When does the finite-range well r²(1 − r⁴)² first bind in the d wave? Pointwise and averaged bounds

Take H = −∇² − g v(r) (ħ = 1, mass ½) in the continuum in three dimensions, with v(r) = r²(1 − r⁴)² for r < 1 and v = 0 beyond. Bound states with ℓ = 2 appear at g = g₁, g₂, …. Write the radial function at zero energy as r²f, and bound g₁ by iterating from f₀ = 1 − 5r/6. Compare the start 1 − 5r⁴/9, and the case of ℓ = 3.

Bounds are rounded outwards (lower ones down, upper ones up), and Temple's parameter ρ is rounded down. Errors and gaps come from the printed numbers.

Let h = Gf be the bounded solution of −h″ − 6h′/r = v f on r ≤ 1 with h′(1) = −5h(1), which joins on to the radial function 1/r³ outside. G has a positive kernel and eigenvalues 1/gⱼ, so g₁ lies between the extremes of f/Gf for any positive f (Collatz–Wielandt). Put fₙ₊₁ = Gfₙ.

v f₀ = r² − 5r³/6 − 2r⁶ + 5r⁷/3 + r¹⁰ − 5r¹¹/6
f₁ = 53/7020 − r⁴/36 + r⁵/60 + r⁸/52 − 5r⁹/378 − r¹²/204 + 5r¹³/1404
f₀/f₁ has an interior minimum just above 91 at r ≈ 0.54, and has its maximum (1/6)/(46/41769) = 13923/92 ≈ 151.34 at r = 1.
v f₁ = 53r²/7020 − 301r⁶/7020 + r⁷/60 + 289r¹⁰/3510 − 44r¹¹/945 − 283r¹⁴/3978 + 1147r¹⁵/24570 + 77r¹⁸/2652 − 50r¹⁹/2457 − r²²/204 + 5r²³/1404
f₂ = 3137/41277600 − 53r⁴/252720 + 301r⁸/730080 − r⁹/7560 − 17r¹²/42120 + 22r¹³/110565 + 283r¹⁶/1336608 − 1147r¹⁷/9189180 − 77r²⁰/1326000 + 25r²¹/670761 + r²⁴/141984 − r²⁵/210600
f₁/f₂ has an interior minimum just above 99 at r ≈ 0.38, and has its maximum (46/41769)/(1960912/194868048375) = 107303625/980456 ≈ 109.44 at r = 1. Then f₃ and f₄ are found in the same way, but not written out.

G is symmetric, so aᵢ₊ⱼ = ∫₀¹ r⁶ v fᵢ fⱼ dr depends only on i + j, and each aₖ/aₖ₊₁ is a Rayleigh quotient above g₁.
a₀ = 1/9 − 1/6 + 25/396 − 2/13 + 5/21 − 5/54 + 1/17 − 5/54 + 25/684 = 17572/8729721 ≈ 0.002012894
a₁ ≈ 0.00001900211, a₀/a₁ ≈ 105.9300
a₂ ≈ 1.822270×10⁻⁷, a₁/a₂ ≈ 104.2771
a₃ ≈ 1.753327×10⁻⁹, a₂/a₃ ≈ 103.9321
a₄ ≈ 1.688360×10⁻¹¹, a₃/a₄ ≈ 103.8479

Temple's inequality needs a number ρ ≤ g₂. Here Tr G = ∫₀¹ r v dr/5 = 1/60 ≈ 0.016667, so g₁ ≤ a₁/a₂ ≤ 104.3 gives g₂ ≥ 1/(1/60 − 1/104.3) ≥ 141. With ρ = 141, g₁ ≥ (ρaₖ₊₁ − aₖ)/(ρaₖ₊₂ − aₖ₊₁) if the numerator is positive, and k = 0 gives about 0.000666403/(6.69189×10⁻⁶). The row for fₙ gives the extremes of fₙ₋₁/fₙ, and then Temple's lower and Rayleigh's upper bound from the unrounded moments up to a₂ₙ, each pair with its relative gap.

iterate | least ratio | greatest | gap/g₁ | Temple | Rayleigh | gap/g₁
f₁ | 91 | 152 | 59% | 99.5 | 104.28 | 4.6%
f₂ | 99.0 | 109.5 | 10% | 103.61 | 103.848 | 0.23%
f₃ | 101.9 | 105.1 | 3.1% | 103.803 | 103.8201 | 0.016%
f₄ | 103.21 | 104.12 | 0.88% | 103.8167 | 103.81799 | 0.0012%

A validated node count gives 103.817818 < g₁ < 103.817819, and g₂ ≈ 376.3. Measured from the middle of that interval, the last step divided the least ratio's error by 3.2 and Rayleigh's by 13. Knowing g₂ ≥ 376 would raise Temple's bound at f₂ to 103.8158, and cut its error from 0.20% to 0.0019%.

Starting instead from f₀ = 1 − 5r⁴/9:
v f₀ = r² − 23r⁶/9 + 19r¹⁰/9 − 5r¹⁴/9
f₁ = 31/2160 − r⁴/36 + 23r⁸/936 − 19r¹²/1836 + 5r¹⁶/3024
f₀/f₁ has its minimum 1/(31/2160) = 2160/31 ≈ 69.677 at r = 0, and has its maximum (4/9)/(512/208845) = 23205/128 ≈ 181.29 at r = 1. Then f₂ is found in the same way, but not written out.
a₀ = 1/9 − 28/117 + 286/1377 − 20/243 + 1/81 = 512/53703 ≈ 0.009533918
a₁ ≈ 0.00008645581, a₀/a₁ = 6196575/56192 ≈ 110.2750
a₂ ≈ 8.208087×10⁻⁷, a₁/a₂ ≈ 105.3300
So a₁/a₂ gives g₁ ≤ 105.4, an error of 1.5% instead of 0.45%, and f₁/f₂ lies between 91 and 113.6, a gap of 22% instead of 10%.

For ℓ = 3, the radial function is r³f, −h″ − 8h′/r = v f with h′(1) = −7h(1), and aᵢ₊ⱼ = ∫₀¹ r⁸ v fᵢ fⱼ dr. From f₀ = 1 − 7r/8:
v f₀ = r² − 7r³/8 − 2r⁶ + 7r⁷/4 + r¹⁰ − 7r¹¹/8
f₁ = 83/16380 − r⁴/44 + 7r⁵/480 + r⁸/60 − 7r⁹/576 − r¹²/228 + 7r¹³/2080
f₀/f₁ has an interior minimum just above 135 at r ≈ 0.51, and has its maximum (1/8)/(39/93632) = 11704/39 ≈ 300.10 at r = 1. Then f₂ is found in the same way, but not written out.
a₀ = 1/11 − 7/48 + 49/832 − 2/15 + 7/32 − 49/544 + 1/19 − 7/80 + 7/192 = 20021/22170720 ≈ 0.0009030379
a₁ ≈ 5.080783×10⁻⁶, a₀/a₁ ≈ 177.7360
a₂ ≈ 2.963195×10⁻⁸, a₁/a₂ ≈ 171.4630
a₃ ≈ 1.744927×10⁻¹⁰, a₂/a₃ ≈ 169.8177
a₄ ≈ 1.030574×10⁻¹², a₃/a₄ ≈ 169.3160
Tr G² = 377/9216900 ≈ 0.000040903 and g₁ ≤ a₁/a₂ ≤ 171.5 allow ρ = 380. Temple's quotient at f₂ is about (3.66753×10⁻⁸)/(2.17126×10⁻¹⁰), so the moments give 168.91 ≤ g₁ ≤ 169.32, while f₁/f₂ lies between 152 and 188. These gaps are 0.24% and 21% of the node count's g₁ ≈ 169.1.